Grand potential of free fermions on the triakis triangular lattice with two types of bond at T = 1

The infinite triakis triangular lattice has sites A, B and C in each cell (r₁,r₂). With a bare letter meaning cell 0, the bonds of type 1 are the translates of A–B, A–B(−1,0), A–B(0,−1), B–B(1,0), B–B(0,1), B–C, B–C(−1,0) and B–C(0,−1); those of type 2 are the translates of B–B(1,−1). Spinless fermions hop with the one-particle matrix h, whose elements are −2 on type 1 and −1 on type 2, at zero chemical potential. With Boltzmann's constant 1, bound W = −T ln 2 − Ω, where Ω is the grand potential per site.

Bounds are rounded outwards (lower ones down, upper ones up), and the gaps between them come from the printed numbers.

Over h's eigenvalues ε, Ω = ⟨ε⟩/2 − T⟨ln 2cosh(ε/2T)⟩. So W is the mean of g(x) = ln cosh((1/2)√x) over the spectrum of x = h². As a sum of T ln(1 + x/ν²) over Matsubara frequencies ν, g has derivatives of alternating sign. The absolute entries of h map the site weights (2, 5, 2) to (30, 74, 30), at most 15 times as much, so x ≤ 225.

Summing the squares in a row of hᵏ gives the diagonal of h²ᵏ.
At A and C, h²: 3×2² = 12; h⁴: 12² + 5×8² + 4×6² + 13×4² + 2×2² = 824; h⁶: 2×140² + 132² + 3×64² + 2×48² + 2×42² + 6×40² + 4×36² + 32² + 2×28² + 6×24² + 2×20² + 7×16² + 4×12² + 2×10² + 14×8² + 4×4² + 2×2² = 102216.
At B, h²: 10×2² + 2×1² = 42; h⁴: 42² + 2×16² + 4×12² + 6×8² + 8×6² + 16×4² + 4×2² + 2×1² = 3798.

For k = 0, 1, …, the moments mₖ = ⟨xᵏ⟩ begin 1, 22, 5446/3, 244380, 39863234, 21120652156/3. The means of (225 − x)xᵏ begin 203, 9404/3, 164070, 15122266, 5787030794/3, 859319601632/3.

A Gauss, Radau or Lobatto rule replaces the spectrum by a few weighted nodes with the same moments up to order K, fixing none, one or both ends of x's range as nodes. The others are the roots of a polynomial that is orthogonal under the weight which vanishes at those ends. The rule integrates a Hermite interpolant of g, whose remainder has one sign, so rules with a node at 0 give lower bounds and the others upper bounds.
K = 1: Lobatto gives (203/225) g(0) + (22/225) g(225), so W ≥ 0.665.
   Gauss gives g(22), so W ≤ 1.662.
K = 2: Radau gives 0.7334 g(0) + (726/2723) g(2723/33), so W ≥ 1.026.
   Radau gives 0.9687 g(9404/609) + 0.03130 g(225) ≈ 1.251 + 0.213, so W ≤ 1.464.
K = 3: Lobatto gives 0.6360 g(0) + 0.3469 g(52.34) + 0.01709 g(225) ≈ 0 + 1.0146 + 0.1163, so W ≥ 1.130.
   Gauss, from the roots of 5991x² − 919992x + 9364162, gives 0.9161 g(10.96) + 0.08386 g(142.6) ≈ 0.914 + 0.443, so W ≤ 1.357.
K = 4: Radau, from the roots of x² − 208.254x + 6075.89, gives 0.54472 g(0) + 0.41164 g(35.087) + 0.043638 g(173.2) ≈ 0 + 0.9349 + 0.2569, so W ≥ 1.191.
   Radau, from the roots of x² − 108.84x + 872.41, gives 0.86948 g(8.713) + 0.11966 g(100.1) + 0.010860 g(225) ≈ 0.725 + 0.516 + 0.074, so W ≤ 1.315.

Gaps are relative to the last row's midpoint, W ≈ 1.23, and some odd K are skipped.
K | W ≥ | W ≤ | gap/W
5 | 1.209 | 1.277 | 5.5%
6 | 1.219 | 1.258 | 3.2%
7 | 1.223 | 1.243 | 1.6%
8 | 1.225 | 1.238 | 1.1%
10 | 1.2279 | 1.2318 | 0.32%
12 | 1.2287 | 1.2301 | 0.11%
14 | 1.22910 | 1.22960 | 0.041%
16 | 1.22924 | 1.22943 | 0.015%
18 | 1.229288 | 1.229361 | 0.0059%
20 | 1.229304 | 1.229333 | 0.0024%
These rules and 20 exact moments took 0.3 s. The high-temperature series begins with about 2.75000 − 9.45486 + 84.8542 − 1050.46 ≈ −972.3, with growing terms. At K = 8, knowing only x ≤ 450 gives W ≤ 1.241, and having no ceiling W ≤ 1.243, which multiply the gap by 1.2 and 1.4.

Now reverse the hopping's sign on the bonds A–B and B–C and their translates.
At A and C, h²: 3×2² = 12; h⁴: 12² + 5×8² + 13×4² + 6×2² = 696; h⁶: 2×124² + 100² + 6×32² + 4×28² + 2×26² + 8×24² + 3×16² + 2×12² + 18×8² + 2×6² + 10×4² + 2×2² = 58440.
At B, h²: 10×2² + 2×1² = 42; h⁴: 42² + 2×16² + 6×8² + 20×4² + 12×2² + 2×1² = 3030; h⁶: 4×196² + 4×124² + 2×100² + 48² + 4×46² + 4×40² + 2×35² + 10×32² + 4×26² + 8×24² + 2×16² + 4×12² + 24×8² + 8×6² + 4×2² + 2×1² = 275268.
The moments become 1, 22, 1474, 130716, 13333442, 1472746452, …, first differing at m₂. With the same K for both models, it takes K = 9 to prove that this lowers Ω, by W ≥ 1.2368 against the old bound, W ≤ 1.2334.